An electron in a plane with charges 1 and −2 at a separation of 3: finding a lower bound with a short, complete proof

An electron moves in the xz plane around two fixed point charges on the z axis: A, of charge 1, at z = −1.5, and B, of charge −2, at z = 1.5. Its distances are a from A and b from B. E is the ground-state energy. In atomic units, without the constant Coulomb energy between A and B,
  H = −∇²/2 + V, with V = 2/b − 1/a.
A large variational calculation gives E ≈ −1.33040 (computed), and the continuum starts at 0. The task is to prove a lower bound without a basis set.

The configurations are |a − b| ≤ 3 ≤ a + b. Let c = (a² + b² − 9)/(2ab), the cosine of the angle between the directions to A and B. The lowest state is unique and has no nodes, so it is a function of a and b. With Δ = ∇²,
  |∇a|² = 1, |∇b|² = 1, ∇a·∇b = c, Δa = 1/a, Δb = 1/b.

The local energy of φ = exp(−S) is
  W = Hφ/φ = V + ΔS/2 − |∇S|²/2.
For any state ψ of this form, integration by parts gives ⟨ψ|H − W|ψ⟩ = ∫|∇ψ − ψ∇φ/φ|²/2 ≥ 0, so E ≥ inf W (Barta's inequality). Here S must be finite inside the region. It may have cusps, but no kink across a line, which would add a delta function to W. To be checked by hand, the proof must be short, so allow at most 20 terms in the numerator of W minus a constant, as one fraction in a and b. Limits are for ε → 0⁺. Proved bounds are rounded outwards.

A beam search adds simple terms to S one at a time, within that limit, with constants sized from the variational calculation. At each step it keeps up to three forms of S, judged by their gap to the computed E and the length of the numerator, and in all it tries about 30. The steps below retrace the winning form, and show in hindsight that all but the last fall short of the final bound. Each new term is compared with others that are picked afterwards, from those that do clearly worse, or from the best few of those that are too long for the search.

Start with S = αa + βb, for which
  W = (α − 2)/(2a) + (β + 4)/(2b) − α²/2 − β²/2 − αβc.
A search over simple configurations finds a few that bound inf W from above.
  At a = 1/ε, b = 1/ε + 3 (far away, on the axis, on the side of A), W tends to W₁ = −α²/2 − αβ − β²/2.
  At a = 0.1, b = 2.9 (between A and B, on the side of A), W is W₂ = −α²/2 + αβ − β²/2 + 5α + 5β/29 − 270/29.
So inf W ≤ 3W₁/5 + 2W₂/5 = −α²/2 − αβ/5 − β²/2 + 2α + 2β/29 − 108/29 = −1402/841 − (5α + β − 10)²/50 − 12(29β + 10)²/21025. Whatever the coefficients, that is at most −1.66.

Some candidates for a term γf, with all the coefficients optimized (computed):
  f | terms in the numerator | best γ | inf W
  (a − b)² | 15 | 0.014 | −1.66
  ln(4 + a − b) | 15 | −0.034 | −1.67
  ln(10 + a + b) | 15 | 4.0 | −1.36
  a² | 10 | no gain (meaning under about 1% of what is left to gain)
  ab/(10 + a + b) | 28 | −1.1 | −1.37
  ln(2 + b) | 12 | 2.4 | −1.41
The winning form has f = ln(10 + a + b), for which Δf = 1/(a(10 + a + b)) + 1/(b(10 + a + b)) − 2(1 + c)/(10 + a + b)², so that S = αa + βb + γ ln(10 + a + b).
The optimum has α ≈ 1.70, β ≈ −0.340 and γ ≈ 4.00. To leave room to round the coefficients, aim for E ≥ −1.366. No short proof of that is found, nor of E ≥ −1.37, so settle for E ≥ −1.39.

Round the coefficients to fractions one at a time, optimizing the rest again. Repeat with larger denominators, and keep the shortest proof found. With S = 17a/10 − 7b/20 + 4 ln(10 + a + b),
  ∂S/∂a = 17/10 + 4/(10 + a + b) = (210 + 17a + 17b)/(10(10 + a + b))
  ∂S/∂b = 4/(10 + a + b) − 7/20 = −(−10 + 7a + 7b)/(20(10 + a + b))
  ΔS = 17/(10a) − 7/(20b) + 4/(a(10 + a + b)) + 4/(b(10 + a + b)) − 8(1 + c)/(10 + a + b)²
Multiply W + 1.39 by D = 800ab(10 + a + b)², which is positive, one part at a time:
  D(V + 1.39) = 160000a − 80000b + 32000a² + 127200ab − 16000b² + 1600a³ + 24640a²b + 22240ab² − 800b³ + 1112a³b + 2224a²b² + 1112ab³
  DΔS/2 = 14400 + 2000a + 84000b − 2800a² + 10800ab + 13600b² − 140a³ + 400a²b + 1220ab² + 680b³
  D|∇S|²/2 = 4ab(210 + 17a + 17b)² − 2(210 + 17a + 17b)(−10 + 7a + 7b)(−9 + a² + b²) + ab(−10 + 7a + 7b)²
    = −37800 + 23400a + 23400b + 6342a² + 180784ab + 6342b² − 2600a³ + 25820a²b + 25820ab² − 2600b³ − 238a⁴ + 729a³b + 1934a²b² + 729ab³ − 238b⁴
  N = D(W + 1.39) = 52200 + 138600a − 19400b + 22858a² − 42784ab − 8742b² + 4060a³ − 780a²b − 2360ab² + 2480b³ + 238a⁴ + 383a³b + 290a²b² + 383ab³ + 238b⁴
W is lowest near a = 0.13, b = 2.9, so try simple squares, including some that are small there, along with factors that can't be negative in any configuration, and choose among them by linear programming:
  N = (11 + 4a − 4b)²(1100 + 108a + 119b) + 2000(3 − b)²(−3 + a + b) + b(3 − b)²(380a + 237b) + (9000 + 1500a² + b² + 270a²b + ab² + b³)(−3 + a + b) + 100 + 1732a + b + 254a² + 28ab + 832a³ + 82a²b + 2ab² + 238a⁴ + 113a³b + 19a²b² + ab³
In the final forms, every term is a product of squares and of factors that are nonnegative in the allowed ranges, so W ≥ −1.39 everywhere, and E ≥ −1.39.